Order of two Bloch levels at X in a face-centred cubic lattice with space group F4̄3m

A particle in the infinite continuum has H = −∇² + V, with

V = −0.6 C₁ − 0.3 C₂
C₁ = cos x cos y cos z
C₂ = sin x sin y sin z

Lengths are in units of a/2π and energies of (2πħ/a)²/2m, for a cube of side a. Reciprocal vectors G = (h, j, l) have integer entries that are all even or all odd, and |G|² = h² + j² + l².

At Bloch vector k = (1, 0, 0), sector A is even under (x, y, z) → (x, −z, −y), and odd under (−x, −y, z). Sector B is even under (−x, −y, z) and (x, −z, −y). Bound their lowest levels, E_A and E_B, and Δ = E_B − E_A.

Bounds are rounded outwards (lower ones down, upper ones up). Percentages, and bounds on Δ for this V, come from the printed numbers.

Term by term V ≥ −(0.6×1 + 0.3×1) = −0.9, and subdividing the cell proves V ≥ v = −0.601.

Sector A has symmetrized waves of kinetic energy 1, 2, 5, …, of which seven are needed.

function | kinetic energy t | mean square
f₁ = sin x | 1 | 1/2
f₂ = sin y sin z | 2 | 1/4
f₃ = sin x cos 2y + sin x cos 2z | 5 | 1/2
f₄ = cos 2x sin y sin z | 6 | 1/8
f₅ = sin 2x cos y cos z | 6 | 1/8
f₆ = cos x sin 2y sin 2z | 9 | 1/8
f₇ = sin x cos 2y cos 2z | 9 | 1/8

C₁f₁ = (1/2) f₅
C₂f₁ = (1/2) f₂ − (1/2) f₄
Vf₁ = −0.15 f₂ + 0.15 f₄ − 0.3 f₅
C₁f₂ = (1/4) f₆
C₂f₂ = (1/4) f₁ − (1/4) f₃ + (1/4) f₇
Vf₂ = −0.075 f₁ + 0.075 f₃ − 0.15 f₆ − 0.075 f₇

So f₁ has energy θ = 1, and squared couplings (after normalization) w₂ = 0.15²/2 = 0.01125, w₄ = 0.15²/4 = 0.005625 and w₅ = 0.3²/4 = 0.0225. Orthogonal to f₁ and f₂, H ≥ t + v ≥ 5 − 0.601 = 4.399. So E = 0.9825 is a lower bound if the Schur complement of H − E on f₁ and f₂ is nonnegative. Each other function lowers that by at most the product of its couplings over t + v − E, which leaves 1/2 × [[a, b], [b, c]], with
a = 0.0175 − 0.028125/4.4165 ≥ 0.01113
c = 0.50875 − 0.005625/3.4165 − (9/1280)/7.4165 ≥ 0.50615
b = −0.075
As a > 0 and ac ≥ b², E_A ≥ 0.9825. From above, f₁ + u f₂ has energy (1 − 0.15 u + u²)/(1 + 0.5 u²), and u = 0.15 gives E_A ≤ 0.9889.

Sector B starts at t = 1, 2, 5, …, of which seven are needed.

function | t | mean square
g₁ = cos x | 1 | 1/2
g₂ = cos y cos z | 2 | 1/4
g₃ = cos x cos 2y + cos x cos 2z | 5 | 1/2
g₄ = cos 2x cos y cos z | 6 | 1/8
g₅ = sin 2x sin y sin z | 6 | 1/8
g₆ = cos x cos 2y cos 2z | 9 | 1/8
g₇ = sin x sin 2y sin 2z | 9 | 1/8

C₁g₁ = (1/2) g₂ + (1/2) g₄
C₂g₁ = (1/2) g₅
Vg₁ = −0.3 g₂ − 0.3 g₄ − 0.15 g₅
C₁g₂ = (1/4) g₁ + (1/4) g₃ + (1/4) g₆
C₂g₂ = (1/4) g₇
Vg₂ = −0.15 g₁ − 0.15 g₃ − 0.15 g₆ − 0.075 g₇

Here θ = 1, and w₂ = 0.3²/2 = 0.045, w₄ = 0.3²/4 = 0.0225 and w₅ = 0.15²/4 = 0.005625. Keeping g₁ and g₂, with E = 0.9501 below 5 − 0.601:
a = 0.0499 − 0.028125/4.4489 ≥ 0.04357
c = 0.52495 − 0.0225/3.4489 − (9/1280)/7.4489 ≥ 0.51748
b = −0.15
As a > 0 and ac ≥ b², E_B ≥ 0.9501. From above, g₁ + u g₂ has energy (1 − 0.3 u + u²)/(1 + 0.5 u²), and u = 0.29 gives E_B ≤ 0.9569.

So far −0.0388 ≤ Δ ≤ −0.0256, which already puts B lower. Now let P project on a sector's n functions of least kinetic energy, listed above or not. Ritz's upper bound ignores the rest. Schur's lower bound keeps the couplings to them, but lowers V to −0.601 among them. Aronszajn's lowers W = V + 0.601 ≥ 0 to WP(PWP)⁻¹PW, and also bounds the second level, which Temple's inequality needs.

sector | n | Ritz (upper) | Schur | Aronszajn | Temple | (upper − best lower)/splitting | time
A | 1 | 1.000 | 0.967 | 0.969 | 0.910 | 96% | 5 ms
A | 3 | 0.9889 | 0.9825 | 0.9826 | 0.9614 | 19% | 4 ms
A | 8 | 0.9832884 | 0.9832851 | 0.9832851 | 0.9832502 | 0.010% | 4 ms
A | 18 | 0.98328530 | 0.98328529 | 0.98328529 | 0.98328526 | 3.1×10⁻⁵% | 4 ms
B | 1 | 1.000 | 0.903 | 0.914 | 0.867 | 266% | 4 ms
B | 3 | 0.9565 | 0.9501 | 0.9503 | 0.9303 | 19% | 4 ms
B | 8 | 0.9509103 | 0.9509063 | 0.9509064 | 0.9508683 | 0.012% | 5 ms
B | 18 | 0.95090657 | 0.95090656 | 0.95090656 | 0.95090648 | 3.1×10⁻⁵% | 5 ms

Hence −0.03237874 ≤ Δ ≤ −0.03237872, and B is lower. Among all the levels at this k (uncertified), E_A is band 2 and E_B is band 1.

First-order perturbation theory gives Δ = 0, missing the splitting. Second order gives 1 − 0.01125/1 − 0.028125/5 ≈ 0.983125 for A, which is provably too low, by about 0.50% of |Δ|. For B it gives 1 − 0.045/1 − 0.028125/5 ≈ 0.949375, which is provably too low, by about 4.7% of |Δ|.

With λV in place of V, the two unrounded second-order sums predict Δ ≈ −0.03375 λ².

λ | predicted | certified Δ
−1 | −0.0338 | [−0.0324, −0.0323]
0.25 | −0.00211 | [−0.00211, −0.00210]
0.5 | −0.00844 | [−0.00835, −0.00834]
1 | −0.0338 | [−0.0324, −0.0323]
2 | −0.135 | [−0.118, −0.117]
4 | −0.540 | [−0.366, −0.365]